Classical Heisenberg spins on the honeycomb lattice, with J₁, J₂, J₄, J₅ and J₆

The infinite honeycomb lattice consists of the integer points (x, y) with x − y not divisible by 3, with metric R² = x² + xy + y². Each site has a classical unit vector S in three dimensions, and H = Σ J Sᵢ·Sⱼ, counting each pair once, with couplings labelled by symmetry class.

class | R² | example | pairs per site
1 | 1 | (1,0) to (0,1) | 3/2
2 | 3 | (2,0) to (0,1) | 3
4 | 7 | (−2,0) to (0,1) | 3
5 | 9 | (−2,0) to (1,0) | 3
6 | 12 | (−2,0) to (0,2) | 3

Bound the ground-state energy per site, E₀, for (J₁, J₂, J₄, J₅, J₆) = (3, 1, 1, −3, 1), (5, −1, −1, 1, 1), (−8, 3, 1, 2, −1) and (5, 4, 3, 1, −2).

Decimal bounds are rounded outwards (lower ones down, upper ones up). The field that saturates the spins is rounded up, and gaps come from the printed bounds.

The Luttinger–Tisza method relaxes |S| = 1 on every site to ⟨|S|²⟩ = 1 on average. The energy is then a quadratic form in Fourier modes, so E₀ ≥ min λ(k), where λ is the lowest eigenvalue of Λ = ½ Σ J e^(ik·r), summed over the separations r from one sublattice to another. Here k·r = ux + vy, and the sublattices are those of (0,1) and (1,0). The nonzero upper entries are
Λ₁₁ = Λ₂₂ = J₂(cos(2u−v) + cos(u+v) + cos(u−2v)) + J₅(cos 3u + cos(3u−3v) + cos 3v) + J₆(cos(4u−2v) + cos(2u+2v) + cos(2u−4v))
Λ₁₂ = (1/2)J₁(e^(i(u−v)) + e^(iv) + e^(−iu)) + (1/2)J₄(e^(i(3u−2v)) + e^(i(2u−3v)) + e^(i(u+2v)) + e^(i(−u+3v)) + e^(i(−2u−v)) + e^(i(−3u+v)))

Symmetric points of the zone, with some exact eigenvalues, are:
k₁ = (0°, 0°): (6J₂ + 6J₅ + 6J₆ − 3J₁ − 6J₄)/2, (3J₁ + 6J₂ + 6J₄ + 6J₅ + 6J₆)/2
k₂ = (120°, 0°): (6J₅ − 3J₂ − 3J₆)/2 (×2)
k₃ = (120°, 60°): (6J₆ − J₁ − 2J₂ − 2J₄ − 2J₅)/2, (J₁ − 2J₂ + 2J₄ − 2J₅ + 6J₆)/2

For (3, 1, 1, −3, 1), in terms of each class's mean C = ⟨Sᵢ·Sⱼ⟩, the energy per site is E = (9/2)C₁ + 3C₂ + 3C₄ − 9C₅ + 3C₆ ≥ −45/2. A squared sum of the spins a, b, c, … of a cluster is never negative, and averaging it over the cluster's symmetry images constrains these means. Brackets give the classes of its pairs. Elaborate squares can do better than simple ones, but are listed only where they match the best bound from λ.
On the centred triangle a (1,−1), b (1,0), c (2,0), d (0,1) [ab, bc, bd in class 1; ac, ad, cd in 2], ⟨|a + b + c + d|²⟩ = 4 + 6C₁ + 6C₂, so L₁ = 2 + 3C₁ + 3C₂ ≥ 0.
On the 6-site cluster a (2,−2), b (1,−1), c (−2,0), d (−1,0), e (0,1), f (0,2) [ab, cd, ef in 1; bd, be, de in 2; ad, ae, bc, bf, ce, df in 4; ac, af, cf in 6], ⟨|a + b + c + d + e + f|²⟩ = 6 + 6C₁ + 6C₂ + 12C₄ + 6C₆, so L₂ = 1 + C₁ + C₂ + 2C₄ + C₆ ≥ 0.
On the rectangle a (2,0), b (0,1), c (2,3), d (0,4) [ab, cd in 2; ac, bd in 5; ad, bc in 6], ⟨|a − b − c + d|²⟩ = 4 − 4C₂ − 4C₅ + 4C₆, so L₃ = 1 − C₂ − C₅ + C₆ ≥ 0. So E + 25/2 = L₁ + (3/2)L₂ + (3/2)L₃ + (15/2)(1 − C₅) ≥ 0.
In floating point, λ = −21/2, −12, 5/2 at the symmetric points. The least found is −12.0233, at k = (120°, 1.5°). A grid of N steps along each reciprocal period misses at most B(2π/N)²/8, where B sums bounds on Λ's second derivatives in those phases. With B = 202/3, the grids N = 8, 64, 8192 (refined only where needed, in interval arithmetic) have the least λ = −21/2, −12.0173, −12.0233, and so prove E₀ ≥ −15.7, −12.099, −12.0234.
Coplanar spins at azimuth k·r + φ on the site at r (one φ for each sublattice), with k = (120°, 1.5°), φ = (0°, 120°), all at polar angle 90° (as whenever none is given), have C = (−0.014999, −0.499663, 0.006809, 0.997945, −0.498589) and E ≤ −12.0233. So −12.0234 ≤ E₀ ≤ −12.0233. Relative to the size of the upper bound, the gaps were 87% (bonds), 4.0% (squares) and 0.00083% (Luttinger–Tisza, all from the grid and rounding). The lower bound used only ⟨|S|²⟩ = 1, so it holds for every mode. The uniform mode has eigenvalue 9/2, so at magnetization M, E ≥ −12.0234 + 16.5234M², and a field h ≥ 33.05, which adds −hM, saturates the spins.

For (5, −1, −1, 1, 1), E = (15/2)C₁ − 3C₂ − 3C₄ + 3C₅ + 3C₆ ≥ −39/2.
On a (0,−1), b (1,−1), c (−2,0), d (1,0), e (0,2) [ab, bd in 1; ac, ad, de in 2; bc, be in 4; ae, cd in 5; ce in 6], ⟨|a + 2b − c + d − e|²⟩ = 8 + 8C₁ − 2C₂ − 8C₄ − 4C₅ + 2C₆, so L₄ = 4 + 4C₁ − C₂ − 4C₄ − 2C₅ + C₆ ≥ 0.
On the sites of L₁, L₅ = ⟨|a + 2b + c + d|²⟩ = 7 + 12C₁ + 6C₂ ≥ 0.
On the centred triangle a (−1,0), b (2,0), c (0,1), d (−1,3) [ac, bc, cd in 2; ab, ad, bd in 5], ⟨|a + b − c + d|²⟩ = 4 − 6C₂ + 6C₅, so L₆ = 2 − 3C₂ + 3C₅ ≥ 0.
On (2,−2), (−2,0), (0,2) [all pairs in class 6], ⟨|a + b + c|²⟩ = 3 + 6C₆, so L₇ = 1 + 2C₆ ≥ 0. So E + 39/4 = (3/4)L₄ + (3/8)L₅ + (3/2)L₆ + (9/8)L₇ ≥ 0.
Here λ = −3/2, 3, 3/2 at the symmetric points. The least found is −9.3112, at k = (53.2°, 0°). With B = 134/3, the grids N = 8, 64, 8192 have the least λ = −9.1033, −9.3089, −9.3112, and so prove E₀ ≥ −12.6, −9.363, −9.3113.
Coplanar spins with k = (53.2°, 0°), φ = (0°, 180°) have C = (−0.7327, 0.3052, 0.2069, −0.2915, −0.4684) and E ≤ −9.3112. So −9.3113 ≤ E₀ ≤ −9.3112. The gaps were 109% (bonds), 4.7% (squares) and 0.0011% (Luttinger–Tisza, all from the grid and rounding).

For (−8, 3, 1, 2, −1), E = −12C₁ + 9C₂ + 3C₄ + 6C₅ − 3C₆ ≥ −33.
On a (−2,0), b (−1,0), c (0,1), d (0,2) [ab, cd in 1; bc in 2; ac, bd in 4; ad in 6], ⟨|b + d − a − c|²⟩ = 4 − 4C₁ − 2C₂ + 4C₄ − 2C₆, so L₈ = 2 − 2C₁ − C₂ + 2C₄ − C₆ ≥ 0.
On the sites of L₁, ⟨|a − b + c + d|²⟩ = 4 − 6C₁ + 6C₂, so L₉ = 2 − 3C₁ + 3C₂ ≥ 0.
On the sites of L₆, ⟨|a + b + c + d|²⟩ = 4 + 6C₂ + 6C₅, so L₁₀ = 2 + 3C₂ + 3C₅ ≥ 0.
On the regular hexagon a (2,0), b (0,1), c (3,1), d (−1,3), e (2,3), f (0,4) [ab, ac, bd, ce, df, ef in 2; ad, ae, bc, bf, cf, de in 5; af, be, cd in 6], ⟨|a − b − c + d + e − f|²⟩ = 6 − 12C₂ + 12C₅ − 6C₆, so L₁₁ = 1 − 2C₂ + 2C₅ − C₆ ≥ 0.
On a (0,−2), b (1,0), c (2,0), d (−2,2) [bc in 1; ab, bd in 4; ac, ad, cd in 6], L₁₂ = ⟨|a + b − 2c + d|²⟩ = 7 − 4C₁ + 4C₄ − 6C₆ ≥ 0. So E + 463/36 = (4/3)L₈ + 3L₉ + (11/9)L₁₀ + (7/6)L₁₁ + (1/12)L₁₂ ≥ 0.
Here λ = 3, 3, −11 at the symmetric points. The least found is −11.8620, at k = (48.1°, −48.1°). With B = 200/3, the grids N = 8, 64, 8192 have the least λ = −11.7323, −11.8556, −11.86196, and so prove E₀ ≥ −16.9, −11.936, −11.8620.
Coplanar spins with k = (48.1°, −48.1°), φ = (0°, 5.7°) have C = (0.42357, −0.20806, −0.21942, −0.43507, 0.54597) and E ≤ −11.8619. So −11.8620 ≤ E₀ ≤ −11.8619. The gaps were 178% (bonds), 8.4% (squares) and 0.00084% (Luttinger–Tisza, all from the grid and rounding).

For (5, 4, 3, 1, −2), E = (15/2)C₁ + 12C₂ + 9C₄ + 3C₅ − 6C₆ ≥ −75/2.
On a (1,0), b (0,1), c (3,1), d (0,2) [ab, bd in 1; ad in 2; ac, cd in 4; bc in 5], ⟨|a + b + c + d|²⟩ = 4 + 4C₁ + 2C₂ + 4C₄ + 2C₅, so L₁₃ = 2 + 2C₁ + C₂ + 2C₄ + C₅ ≥ 0.
On a (0,−1), b (1,0), c (2,0), d (−1,1) [bc in 1; ab, ad, bd in 2; ac, cd in 4], ⟨|a + b + c + d|²⟩ = 4 + 2C₁ + 6C₂ + 4C₄, so L₁₄ = 2 + C₁ + 3C₂ + 2C₄ ≥ 0. So E + 33/2 = (3/4)L₁ + (9/8)L₁₁ + (3/4)L₁₃ + (15/4)L₁₄ + (39/8)(1 − C₆) ≥ 0.
Here λ = −15/2, 0, −33/2 at the symmetric points. The least found is −33/2, at k₃.
Collinear spins with k = (120°, 60°), φ = (0°, 120°) have C = (−1/3, −1/3, −1/3, −1/3, 1) and E = −33/2. So E₀ = −33/2. The gaps were 127% (bonds) and 0 (squares).